Ground-state bootstrap of a Kerr oscillator with one-photon driving

A bosonic mode a has, with no cut-off on the number of quanta,
  H = a†²a² − 4a†a − 3(a† + a).
Bound its lowest eigenvalue E₀ on both sides.

Bounds, including derived ones, are rounded outwards (lower ones down, upper ones up). Widths and growth factors come from the printed numbers, and keep two significant digits.

Means are taken in a ground state, averaged over complex conjugation, so they are real. The equation of motion is
  [a, H] = 2a†a² − 4a − 3
For y(m, n) = ⟨a†ᵐaⁿ⟩, stationarity is the recursion
  2(m − n) y(m + 1, n + 1) + (m − n)(m + n − 5) y(m, n) + 3n y(m, n − 1) − 3m y(m − 1, n) = 0
Some of its first cases, as ⟨[O, H]⟩ = 0, are
  O = a: 2⟨a†a²⟩ − 4⟨a⟩ − 3 = 0
  O = a²: 4⟨a†a³⟩ − 6⟨a²⟩ − 6⟨a⟩ = 0
  O = a†a²: 2⟨a†²a³⟩ − 2⟨a†a²⟩ + 3⟨a²⟩ − 6⟨a†a⟩ = 0
  O = a³: 6⟨a†a⁴⟩ − 6⟨a³⟩ − 9⟨a²⟩ = 0
No operator lowers the ground energy, so ⟨O†[H, O]⟩ ≥ 0:
  O = a: −2⟨a†²a²⟩ + 4⟨a†a⟩ + 3⟨a⟩ ≥ 0
  O = a†: 2⟨a†²a²⟩ − 3⟨a⟩ − 4 ≥ 0
  O = a†a: 3⟨a⟩ ≥ 0
  O = a²: −4⟨a†³a³⟩ + 6⟨a†²a²⟩ + 6⟨a†a²⟩ ≥ 0
  O = a†²: 4⟨a†³a³⟩ + 18⟨a†²a²⟩ − 6⟨a†a²⟩ − 12⟨a⟩ − 12 ≥ 0

For a short certificate, H equals −14.93 + v†Gv, where the positive pivots of G's Gaussian elimination show that it is a sum of squares:
  v = (a², a†a, a, a†, 1), G = [0.1301, 0, −0.3733, 0, 0.3338; 0, 0.8699, 0.7718, −0.3985, −3.435; −0.3733, 0.7718, 1.8051, −0.3338, −4.12; 0, −0.3985, −0.3338, 0.195, 1.5185; 0.3338, −3.435, −4.12, 1.5185, 14.735], pivots ≈ 0.13, 0.87, 0.049, 0.0045, 0.030
So E₀ ≥ −14.93.

By themselves, squares O†O with O above degree 2 add nothing, since their leading terms can't cancel. They count in the rows that impose both ⟨O†O⟩ ≥ 0 and ⟨O†[H, O]⟩ ≥ 0. The table has the least and greatest ⟨H⟩ that the constraints allow, for all O up to a degree, from exactly checked semidefinite duals. The width between them is relative to 1.46, the best upper bound's gain over the best coherent state, whose energy is about −13.408.

constraints | free moments | lower | upper | width | seconds
squares only | 8 | −14.8700 | none | — | 0.02
both, degree 2 | 7 | −14.8700 | −13.49 | 0.95 | 0.04
both, degree 3 | 10 | −14.8661830 | −14.86589 | 2.0×10⁻⁴ | 0.06
both, degree 4 | 13 | −14.86617711 | −14.86617710 | 6.8×10⁻⁹ | 0.09

A trial state with 70 oscillator states gives E₀ ≤ −14.86617710. With constraints left out at degree 3, each bound's distance from the opposite end of the best interval, [−14.86617711, −14.86617710], grows by the factor in brackets:

restriction | lower | upper
O above degree 2 only annihilates | −14.8676 (×240) | −14.68 (×650)
O above degree 2 has at most one creation operator | −14.8672 (×170) | −14.76 (×370)
⟨O†[H, O]⟩ ≥ 0 only to degree 2, stationarity kept | −14.86647 (×50) | −14.823 (×150)
⟨O†O⟩ only to degree 2 | −14.8679 (×290) | −14.847 (×67)

With ⟨H⟩ at most the trial state's energy, the constraints bound other means, beside uncertified values.

mean of | certified at degree 3 | an optimum with squares only
a†a | [3.21316, 3.21319] | 3.21
a†²a² | [8.18532, 8.18542] | 8.18
a† + a | [3.39960, 3.39963] | 3.40
a†² + a² | [4.69812, 4.69816] | 4.69

The best coherent state, rounded to a = 1.7, gives E₀ ≤ −13.407. On the Fock states |1⟩, |2⟩, |3⟩, |4⟩, |5⟩,
  H = [−4, −3√2, 0, 0, 0; −3√2, −6, −3√3, 0, 0; 0, −3√3, −6, −6, 0; 0, 0, −6, −4, −3√5; 0, 0, 0, −3√5, 0],
and the vector (0.3, 0.75, 1, 0.79, 0.36) gives E₀ ≤ −14.64. The ratio ⟨a†²a²⟩/⟨a†a⟩² is in [0.7927, 0.7929], so the number distribution is narrower than Poisson's. The variance of a + a† is in [0.5669, 0.5673], below the vacuum's 1.